Testing the textbook uncertainty estimate for a quartic potential on the line

(a) A particle on the line has H = −d²/dx² + V with V = 9x⁴ − |x|³/2 + x²/4 (ħ²/2m = 1). E₀ is its lowest energy. The kinetic energy here is at least (1/4)/⟨x²⟩. Let C be the minimum over s > 0 of F = 1/(4s²) + V(s). Prove or refute the claim E₀ ≥ C.
(b) As in (a), with V = 9x⁴ − |x|³/2 + 9x².

Bounds, including those on C, are rounded outwards (lower ones down, upper ones up). Gaps and percentages come from the rounded numbers as printed.

(a) The ground state has no node, so work among even states. By symmetry all formulas are written for x > 0.

Jensen's inequality would settle it if V were convex in x², but −x³/2 is concave in it. Here F = 9s⁴ − s³/2 + s²/4 + 1/(4s²), and
  s²(F − 31/20) = 9s⁶ − s⁵/2 + s⁴/4 − 31s²/20 + 1/4 = (s − 1/2)²(9s⁴ + 17s³/2 + 13s²/2 + 35s/8 + 19/64) + (289/320)(s − 15/34)² ≥ 0
while F(1/2) = 9/16 − 1/16 + 1/16 + 1 = 25/16 < 1.57. So C is at most that, and at least 31/20 = 1.55.

For real W(x), integrating ‖ψ′ + Wψ‖² by parts gives H = A†A + U, with A = d/dx + W and U = V + W′ − W² (W(0) = 0 leaves no boundary term). As A†A ≥ 0, E₀ ≥ inf U, and a number lies under U if the difference can be written with no negative term. With W = bx² + ax, U = (9 − b²)x⁴ − (2ab + 1/2)x³ + (1/4 − a²)x² + 2bx + a, and inf U is largest near a = 1.95 and b = 1.03. For W = x² + 2x,
  W′ = 2x + 2 and W² = x⁴ + 4x³ + 4x²
  U = 8x⁴ − 9x³/2 − 15x²/4 + 2x + 2
  U − 11/6 = 8x⁴ − 9x³/2 − 15x²/4 + 2x + 1/6 = (x − 2/3)²(8x² + 37x/6 + 7/36) + (13/18)(x − 1/3)² ≥ 0
so E₀ ≥ 11/6 > 1.83. That exceeds C, so the claim is true here.

Upper bound. The mean energy of any trial state is at least E₀. The state ψ = e^(−a²x²/2) has ⟨xⁿ⁺²⟩/⟨xⁿ⟩ = (n + 1)/(2a²) and ⟨x⟩ = 1/(√π·a), and kinetic energy a²/2. So ⟨H⟩ = a²/2 + 27/(4a⁴) − 1/(2√π·a³) + 1/(8a²), which has a minimum near a = 1.72, and a = 5/3 gives E₀ ≤ 25/18 + 2187/2500 − 27/(250√π) + 9/200 < 2.25.

So 1.83 ≤ E₀ ≤ 2.25, a gap of 19% of the zero-point energy. Numerically (uncertified) E₀ ≈ 2.193. On the same scale the lower bound misses it by 17%, and the upper by 2.6%. C ≈ 1.561 lies below the numerical E₀ by 29% of that scale.

(b) Jensen's inequality would settle it if V were convex in x², but −x³/2 is concave in it. Here F = 9s⁴ − s³/2 + 9s² + 1/(4s²), and
  s²(F − 19/6) = 9s⁶ − s⁵/2 + 9s⁴ − 19s²/6 + 1/4 = (s − 3/8)²(9s⁴ + 25s³/4 + 795s²/64 + 135s/16 + 1943/4560) + (384659/389120)(s − 82/187)² ≥ 0
while F(2/5) = 144/625 − 4/125 + 36/25 + 25/16 = 32009/10000 < 3.201. So C is at most that, and at least 19/6 > 3.166.

With W = bx² + ax, U = (9 − b²)x⁴ − (2ab + 1/2)x³ + (9 − a²)x² + 2bx + a, and inf U is largest near a = 3.36 and b = 0.605. For W = 2x²/3 + 10x/3,
  W′ = 4x/3 + 10/3 and W² = 4x⁴/9 + 40x³/9 + 100x²/9
  U = 77x⁴/9 − 89x³/18 − 19x²/9 + 4x/3 + 10/3
  U − 10/3 = 77x⁴/9 − 89x³/18 − 19x²/9 + 4x/3 = x(x − 1/2)²(77x/9 + 47/18) + x(x − 59/72)² + 47x/5184 ≥ 0
so E₀ ≥ 10/3 > 3.333. That exceeds C, so the claim is true here.

Upper bound. The state ψ = e^(−a²x²/2) has ⟨xⁿ⁺²⟩/⟨xⁿ⟩ = (n + 1)/(2a²) and ⟨x⟩ = 1/(√π·a), and kinetic energy a²/2. So ⟨H⟩ = a²/2 + 27/(4a⁴) − 1/(2√π·a³) + 9/(2a²), which has a minimum near a = 1.98, and a = 2 gives E₀ ≤ 2 + 27/64 − 1/(16√π) + 9/8 < 3.512.

So 3.333 ≤ E₀ ≤ 3.512, a gap of 5.1% of the zero-point energy. Numerically (uncertified) E₀ ≈ 3.4986. On the same scale the lower bound misses it by 4.7%, and the upper by 0.38%. C ≈ 3.1899 lies below the numerical E₀ by 8.8% of that scale.